Rydberg blockade on a 21-site patch of the honeycomb lattice, at detuning Δ = 4

21 atoms sit on a triangular grid of spacing 1 (dots are empty):
 .   .   .   1   .
   .   2   .   3   4
 .   .   5   6   .
   7   8   .   9   .
10   .  11  12   .
  13  14   .  15   .
 .   .  16  17   .
   .  18   .  19  20
 .   .   .  21   .
A radius of 1.9 blockades 60 pairs. No such pair may be doubly excited. In units of half the Rabi frequency, H = −Σ σˣᵢ − Δk on the allowed configurations, where k counts excited atoms and Δ = 4. Bound the lowest energy E₀.

Bounds, including those on Hψ/ψ, ⟨k⟩ and the cliques' levels, are rounded outwards (lower ones down, upper ones up) unless marked ≈. Widths come from the printed bounds.

Keeping the blockade only inside the cliques {1,3,4}, {2,5,6,8}, {7,10,13}, {9,11,12,15}, {14,16,18}, {17,19,20,21} enlarges the space, which can only lower the energy. Each clique is then a superatom whose drive grows as √size, with lowest level −(4 + √(16 + 4×4))/2 > −4.829 and −(4 + √(16 + 4×3))/2 > −4.646, so E₀ ≥ −3×4.829 − 3×4.646 = −28.425.

Off-diagonal elements are ≤ 0, so E₀ ≥ min Hψ/ψ for any ψ > 0 (Barta). The N(k) configurations with k excitations leave at most F(k) atoms free to be excited. Take ψ = 1.2ᵏ. Then Hψ/ψ (last column) is lowest for an excited set that leaves the most free:
k | N | such a set | its free atoms | F | −k/1.2 − 4k − 1.2F ≥
0 | 1 | {} | {1…21} | 21 | −25.2
1 | 21 | {4} | {2,5,7…21} | 17 | −25.24
2 | 150 | {2,4} | {7,9…21} | 14 | −26.47
3 | 454 | {2,4,7} | {9,12,14…21} | 10 | −26.5
4 | 602 | {2,4,7,9} | {14,16…21} | 7 | −27.74
5 | 344 | {2,4,10,18,20} | {9,11,12,15} | 4 | −28.97
6 | 70 | {1,5,10,12,16,20} | {} | 0 | −29
So this ψ gives E₀ ≥ −29.00. From above, ψ = 3.2ᵏ weights the rows by N×10.24ᵏ, mostly k = 4 (5.2%), k = 5 (30.6%) and k = 6 (63.8%). The unrounded weights give ⟨k⟩ ≥ 5.577, so E₀ ≤ −(4 + 2/3.2)⟨k⟩ ≤ −25.79.

Now let ψ be any function of k. Barta gives E₀ ≥ −28.68 if every ratio r(k) = ψ(k+1)/ψ(k) has F(k)r(k) ≤ 28.68 − 4k − k/r(k−1). Rounding each down:
  r(0) = 28.68/21 → 1.365
  r(1) = (28.68 − 4 − 1/1.365)/17 → 1.408
  r(2) = (28.68 − 8 − 2/1.408)/14 → 1.375
  r(3) = (28.68 − 12 − 3/1.375)/10 → 1.449
  r(4) = (28.68 − 16 − 4/1.449)/7 → 1.417
  r(5) = (28.68 − 20 − 5/1.417)/4 → 1.287
and finally 28.68 − 24 − 6/1.287 ≈ 0.018 ≥ 0. This is a tridiagonal eigenproblem with squared off-diagonals (k+1)F(k) = 21, 34, 42, 40, 35, 24. Rayleigh's upper bound replaces F(k) by its mean (k+1)N(k+1)/N(k), giving 21, 2²×150/21 ≈ 28.6, 3²×454/150 ≈ 27.2, 4²×602/454 ≈ 21.2, 5²×344/602 ≈ 14.3, 6²×70/344 ≈ 7.33.

Or each excited atom brings its own factor:
atoms | neighbours | factor | true occupation ≈
4, 20 | 4: {1,3,6} | 1.52 | 0.73
1, 21 | 1: {2,3,4,6} | 1.52 | 0.02
2, 18 | 2: {1,5,6,8} | 1.73 | 0.84
10 | 10: {7,8,13,14} | 1.74 | 0.41
3, 19 | 3: {1,4,5,6,9} | 1.52 | 0.17
7, 13 | 7: {5,8,10,11,13} | 1.4 | 0.24
9, 15 | 9: {3,5,6,11,12,15} | 1.35 | 0.20
5, 16 | 5: {2,3,6,7,8,9,11} | 1.39 | 0.07
12 | 12: {6,8,9,11,14,15,17} | 1.35 | 0.44
6, 17 | 6: {1…5,8,9,12} | 0.19 | 0.0001
8, 14 | 8: {2,5,6,7,10,11,12,14} | 1.39 | 0.02
11 | 11: {5,7,8,9,12…16} | 0.98 | 0.05
Of the 1642 configurations, none is worse than the first of these three:
  {6,10,11,17} excited, none free: −16 − 2/0.19 − 1/1.74 − 1/0.98 ≥ −28.122
  {4,8,9,13,17} excited, none free: −20 − 1/1.52 − 1/1.39 − 1/1.35 − 1/1.4 − 1/0.19 ≥ −28.096
  {1,8,9,13,17} excited, none free: −20 − 1/1.52 − 1/1.39 − 1/1.35 − 1/1.4 − 1/0.19 ≥ −28.096
So E₀ ≥ −28.122, against −29.00 with one factor.

Barta's and Rayleigh's bounds, each optimized separately, with parameters counted after symmetry and widths relative to the 2.6151 that driving provably gains below −24:
  ψ(k), from the two tridiagonal eigenvalues (6 parameters): [−28.6706, −25.8125], 109%
  a factor per excited atom (12 parameters): [−28.0716, −26.5345], 59%
  × a function of k (17 parameters): [−27.9561, −26.5355], 54%
  × a factor per free atom (28 parameters, 0.2 s): [−26.8583, −26.6065], 9.6%
  × pair factors at distance 2 in the blockade graph (63 parameters, 0.4 s): [−26.7658, −26.6096], 6.0%
  eigenvector (all 1642 configurations): [−26.6152, −26.6151]

With 63 parameters, the ψ found by minimizing ⟨H⟩ has min Hψ/ψ ≈ −31.87, while Barta's best ψ has ⟨H⟩ ≈ −26.56.

Eigenvectors also give E₀ ≥ −25.2587 at Δ = 3.75 and −27.985 at 4.25. By concavity in Δ, the ground state's ⟨k⟩ lies between 4(26.6151 − 25.2587) = 5.4256 and 4(27.985 − 26.6151) = 5.4796. So a measurement finds one of the 70 maximum independent sets with probability ≥ ⟨k⟩ − 5 ≥ 0.4256 (numerically 0.57).